A moment hierarchy for spins 1/2 on a trivalent cage of 1 triangle, 3 quadrilaterals, 3 pentagons and 4 hexagons

All 18 sites have spin s = 1/2. H = Σ J Sᵢ·Sⱼ over 27 bonds:
J = 1 on the path 1–2–…–18, 1–7, 1–9, 2–5, 3–11, 4–13, 6–15, 8–17, 10–18, 12–18, 14–16
It has 262,144 states and 6 site symmetries. Enclose its ground-state energy E₀.

Bounds are rounded outwards (lower ones down, upper ones up). Gaps and percentages come from the printed bounds.

Luttinger–Tisza. As a matrix, J + diag(μ) ⪰ 0 for μ = 2.64 on {1,2,3,9,10,11}, 2.58 on {4,5,7,8,12,18}, 2.52 on {6,13,17} and 2.01 on {14,15,16}. Then H + ½Σ μSᵢ² is a sum of squares, and E₀ ≥ −½Σ μ s(s+1) = −½(6×2.64×0.75 + 6×2.58×0.75 + 3×2.52×0.75 + 3×2.01×0.75) ≥ −16.8413. With s² instead, unentangled states have ⟨H⟩ ≥ −5.6138.

Or split H into solvable pieces and their symmetry images, and add up the minima. S(A) sums the spins on the sites A:
  0.5 S₁·S(2,7,9) ≥ −0.5×(1/2)×(3/2 + 1) = −0.625 [6 images]
  0.5 S₄·S(3,5,13) ≥ −0.5×(1/2)×(3/2 + 1) = −0.625 [6 images]
  0.5 S₆·S(5,7,15) ≥ −0.5×(1/2)×(3/2 + 1) = −0.625; likewise S₁₃·S(4,12,14) and S₁₇·S(8,16,18)
  0.5 S₁₄·S(13,15,16) ≥ −0.5×(1/2)×(3/2 + 1) = −0.625; likewise S₁₅·S(6,14,16) and S₁₆·S(14,15,17)
Pairs in several pieces get their full J: 2×0.5 = 1 on 1–2, 1–7, 1–9, 4–5, 4–13, 6–15, 14–15 (and pairs equivalent by symmetry). So E₀ ≥ −6×0.625 − 6×0.625 − 3×0.625 − 3×0.625 = −11.25. Luttinger–Tisza's optimum would make 0.5 S₁·S(2,7,9) ≈ −0.99, below its minimum.

From above, couple spins of sizes a and b to c (a ⊗ b → c), step by step. In a coupled state Sᵢ acts as gᵢS(A) (projection theorem), with g = 1 at first. Joining A to B adds the energy K times the product S(A)·S(B), where K = Σ J gᵢgⱼ over the bonds between them:
  Align S(1,8) to 1: g = 1/2.
  Align S(2,4) to 1: g = 1/2.
  Align S(3,5) to 1: g = 1/2.
  Align S(10,12) to 1: g = 1/2.
  Align S(11,18) to 1: g = 1/2.
  Align S(15,17) to 1: g = 1/2.
  S(15,17) with S₁₆, 1 ⊗ 1/2 → 1/2: product (0.75 − 2 − 0.75)/2 = −1, K = 2×1×(1/2) = 1, energy −1; g scales by (2 − 1)/0.75 = 4/3 and −1/3.
  S₇ with S(15,16,17), 1/2 ⊗ 1/2 → 1: product (2 − 0.75 − 0.75)/2 = 0.25, K = 0, energy 0; g scales by 1/2 and 1/2.
  S(1,8) with S₉, 1 ⊗ 1/2 → 1/2: product (0.75 − 2 − 0.75)/2 = −1, K = 2×1×(1/2) = 1, energy −1; g scales by (2 − 1)/0.75 = 4/3 and −1/3.
  S(10,12) with S(11,18), 1 ⊗ 1 → 0: product (0 − 2 − 2)/2 = −2, K = 4×1×(1/2)×(1/2) = 1, energy −2.
  S(1,8,9) with S₆, 1/2 ⊗ 1/2 → 1: product (2 − 0.75 − 0.75)/2 = 0.25, K = 0, energy 0; g scales by 1/2 and 1/2.
  S(1,6,8,9) with S(7,15,16,17), 1 ⊗ 1 → 0: product (0 − 2 − 2)/2 = −2, K = 3×1×(1/3)×(1/2) + 1×(1/2)×(1/2) + 1×(1/3)×(1/3) = 31/36, energy −31/18.
  S₁₃ with S₁₄, 1/2 ⊗ 1/2 → 0: product (0 − 0.75 − 0.75)/2 = −0.75, K = 1, energy −0.75.
  S(2,4) with S(3,5), 1 ⊗ 1 → 0: product (0 − 2 − 2)/2 = −2, K = 4×1×(1/2)×(1/2) = 1, energy −2.
So E₀ ≤ −2×1 − 2×2 − 31/18 − 0.75 = −305/36, with S = 0.

Matrix-product states of spin 0 keeping 10, 30, 100 and 126 multiplets (2 s) certify E₀ ≤ −9.3573, −9.4494, −9.4539 and −9.4539. From below, minimize ⟨H⟩ over moments that obey ⟨O†O⟩ ≥ 0 for O in a growing span of operators, and two commutator conditions that any ground state meets. Quadratics are Sᵢ·Sⱼ, Sᵢ×Sⱼ and the symmetric traceless tensors SᵢᵃSⱼᵇ. Gaps are relative to the best trial energy, −9.4539:
  the identity and the 18 spins, which is Luttinger–Tisza with the best μ (30 moments, <0.1 s): E₀ ≥ −16.8098, gap 78%
  + quadratics on the 27 bonds (200 moments, 0.1 s): E₀ ≥ −10.1295, gap 7.1%
  + quadratics on 72 pairs within distance 2 (946 moments, 1 s): E₀ ≥ −9.9364, gap 5.1%
  + quadratics on all 153 pairs (1606 moments, 6 s): E₀ ≥ −9.6656, gap 2.2%
  + ⟨[H, Sᵢ·Sⱼ×Sₖ]⟩ = 0 (1606 moments, 6 s): E₀ ≥ −9.6420, gap 2.0%
  + ⟨[O†, [H, O]]⟩ ≥ 0 (1606 moments, 22 s): E₀ ≥ −9.6147, gap 1.7%
  + Sᵢ(Sⱼ·Sₖ) and Sᵢ·Sⱼ×Sₖ on connected sites (3787 moments, 48 s): E₀ ≥ −9.4992, gap 0.48%
So −0.52774 ≤ E₀/18 ≤ −0.52521. Entanglement gains at least −5.6138 + 9.4539 = 3.8401, and the enclosure's width, 0.0453, is 1.2% of that.

The quadratics gain 7.1442 in reaching −9.6656. That bound falls to −9.8203 (2% of the gain lost) without Sᵢ·Sⱼ, falls to −9.7991 (2% of the gain lost) without Sᵢ×Sⱼ and falls to −9.6814 (under 1% of the gain lost) without the tensors.

Uncertified mean ⟨Sᵢ·Sⱼ⟩ in the last relaxation (trial state in brackets), for 45 of the 153 pairs:
  distance 1: −0.232 (−0.221) on 3 pairs like 1–2, −0.381 (−0.383) on 6 pairs like 1–7, −0.478 (−0.482) on 3 pairs like 1–9, −0.472 (−0.477) on 3 pairs like 4–5, −0.240 (−0.229) on 6 pairs like 4–13, −0.552 (−0.562) on 3 pairs like 6–15, −0.192 (−0.187) on 3 pairs like 14–15
  distance 2: 0.138 (0.134) on 6 pairs like 1–3
  distance 3: −0.070 (−0.064) on 6 pairs like 1–4
  distance 4: 0.058 (0.057) on 6 pairs like 1–12
The pieces' gap of 19% arises as the trial state's unrounded correlations give 0.5 S₁·S(2,7,9) ≈ −0.54 against −0.625, 0.5 S₄·S(3,5,13) ≈ −0.54 against −0.625, 0.5 S₆·S(5,7,15) ≈ −0.51 against −0.625 and 0.5 S₁₄·S(13,15,16) ≈ −0.47 against −0.625.

With ⟨H⟩ at most the trial energy, quadratics and commutators certify that in any ground state ⟨Sᵢ·Sⱼ⟩, averaged over the 3 pairs like 14–15, is in [−0.241, −0.134], out of [−0.75, 0.25]. Likewise S(S+1) ≤ 1.4, so the total spin is 0.